Zero-range trimers of two identical ¹⁷⁴Yb bosons and one ¹⁶¹Dy atom

Two identical ¹⁷⁴Yb bosons and one ¹⁶¹Dy atom are at rest in the continuum, with orbital angular momentum L = 0. Units are such that ħ²/2m = 161/174 and 1. The ¹⁷⁴Yb–¹⁶¹Dy and ¹⁷⁴Yb–¹⁷⁴Yb pairs have zero-range s-wave forces, which act only while the third particle's wave number q is below Λ = 1. The scattering length is a₁ = −20, −200, −1000, ∞, 1000, 300 or 10 for the first, with a₂ = 200. Enclose the trimers' energies E = −B.

Bounds and ranges are rounded outwards (lower ends down, upper ends up), with λ and each entry of Schur's maximum rounded up. Percentage excesses come from the printed bounds.

Counting levels. Below the dimer threshold, the number of levels under −B equals the number of eigenvalues above 1 of the Skorniakov–Ter-Martirosian kernel K(q, q′) on 0 < q < Λ (Birman–Schwinger). With k = ħ²/2m, a pair ij and its spectator l have kinetic energy κp² + νq², where κ = kᵢ + kⱼ and ν = kₗ + kᵢkⱼ/κ, and d(q) is the pair's inverse scattering amplitude. Passing a particle k from a pair κ to a pair κ′ contributes w/(π sin φ) times the Legendre function Q₀(z) = artanh(1/z), where sin φ = k/√(κκ′) and w counts the exchanges:
¹⁷⁴Yb–¹⁶¹Dy has κ = 335/174 and ν ≈ 1.406, so d₁(q) = √(0.7302q² + 0.5194B) − 1/a₁;
¹⁷⁴Yb–¹⁷⁴Yb has κ = 161/87 and ν ≈ 1.463, so d₂(q) = √(0.7904q² + (87/161)B) − 1/a₂;
w = 1 and sin φ ≈ 0.5194 give K₁₁ ≈ 0.6128 Q₀[((335/174)q² + (335/174)q′² + B)/(2qq′)]/√(d₁(q) d₁(q′));
w = √2 and sin φ ≈ 0.4902 give K₁₂ ≈ 0.9183 Q₀[((161/87)q² + (335/174)q′² + B)/((161/87)qq′)]/√(d₁(q) d₂(q′)).
K is symmetric, and its other blocks vanish. These decimals are rounded, and everything is calculated from the unrounded κ, ν and sin φ.

Scale invariance. At B = 1/a = 0 and without the cut-off, each block multiplies q^(is − 1/2) by 2w sinh(φs)/[s sin 2φ cosh(πs/2)], with q measured in units of √κ. At s = 0 these form the matrix [1.2305, 1.6957; 1.6957, 0], whose top eigenvalue is at most λ = 2.42. It falls to 1 at s₀ ∈ [1.00653, 1.00654], so when every a is infinite there is an Efimov tower, with energy ratios tending to exp(2π/s₀) ≈ 514.1. Since Q₀ is positive and falls as B grows, Schur's test rules out levels below −B if d(q) ≥ λq√(ν/κ) for all q < Λ. Take a₁ = 300, where the threshold is at B ≈ 4.626×10⁻⁵. The worst q is Λ, so B ≤ max of κ(λΛ√(ν/κ) + 1/a)² − νΛ², that is of 6.86 and 7.15.

Sharper tests. A trace of K² or K⁴ below 1 also excludes levels. For two-sided bounds, K is interpolated at n Gauss points on each of about 5 panels (more at shallower depths). Analyticity bounds the error in the Hilbert–Schmidt norm by a δ ∝ 3⁻ⁿ, and no eigenvalue moves by more. For the lowest level:
test | B ≥ | B ≤ | its excess over the best lower bound | time
Schur's test | – | 7.15 | 11272% | <0.01 s
tr K² < 1 | – | 0.101 | 61% | 0.05 s
tr K⁴ < 1 | – | 0.0668 | 6.2% | 0.06 s
n = 7, δ ≈ 0.078 | 0.026 | 0.095 | 51% | 0.1 s
n = 10, δ ≈ 0.0029 | 0.0618 | 0.0639 | 1.6% | 0.08 s
n = 14, δ ≈ 3.6×10⁻⁵ | 0.062859 | 0.062885 | 0.021% | 0.1 s
n = 19, δ ≈ 1.5×10⁻⁷ | 0.06287171 | 0.06287196 | 0.00040% | 0.1 s
At that level K's largest eigenvalues in size are about 1.000, −0.492, 0.197, −0.096 and 0.038; all but the 1 are slack in the traces. The leading eigenvector is 67% ¹⁷⁴Yb–¹⁶¹Dy and 33% ¹⁷⁴Yb–¹⁷⁴Yb. As the depth below threshold shrinks, the three highest eigenvalues rise (uncertified; the trace runs over all, unrounded):
depth | first | second | third | tr K²
6 | 0.0525 | 0.00026 | 1.6×10⁻⁶ | 0.003419
0.6 | 0.4166 | 0.0265 | 0.00187 | 0.2164
0.06 | 1.011 | 0.2022 | 0.0398 | 1.322
0.006 | 1.470 | 0.5065 | 0.1601 | 3.037
0.0006 | 1.795 | 0.8455 | 0.3504 | 5.083
6×10⁻⁶ | 2.305 | 1.405 | 0.7252 | 10.16
6×10⁻⁸ | 2.445 | 1.502 | 0.7884 | 11.77

The spectrum, with n = 19 (14 for the last column) and up to five levels. Depths are measured from the threshold.
a₁ | threshold B | depths of the levels | any other is shallower than
−20 | 4.626×10⁻⁵ | [0.04067, 0.04068] | 5×10⁻⁹
−200 | 4.626×10⁻⁵ | [0.05901, 0.05902]; [5.278×10⁻⁵, 5.279×10⁻⁵] | 5×10⁻⁹
−1000 | 4.626×10⁻⁵ | [0.06082, 0.06083]; [0.0001132, 0.0001133] | 5×10⁻⁹
∞ | 4.626×10⁻⁵ | [0.06128, 0.06129]; [0.0001328, 0.0001329] | 5×10⁻⁹
1000 | 4.626×10⁻⁵ | [0.06174, 0.06175]; [0.0001542, 0.0001543] | 5×10⁻⁹
300 | 4.626×10⁻⁵ | [0.06282, 0.06283]; [0.0002121, 0.0002122] | 5×10⁻⁹
10 | 0.01925 | [0.09785, 0.09786] | 2×10⁻⁶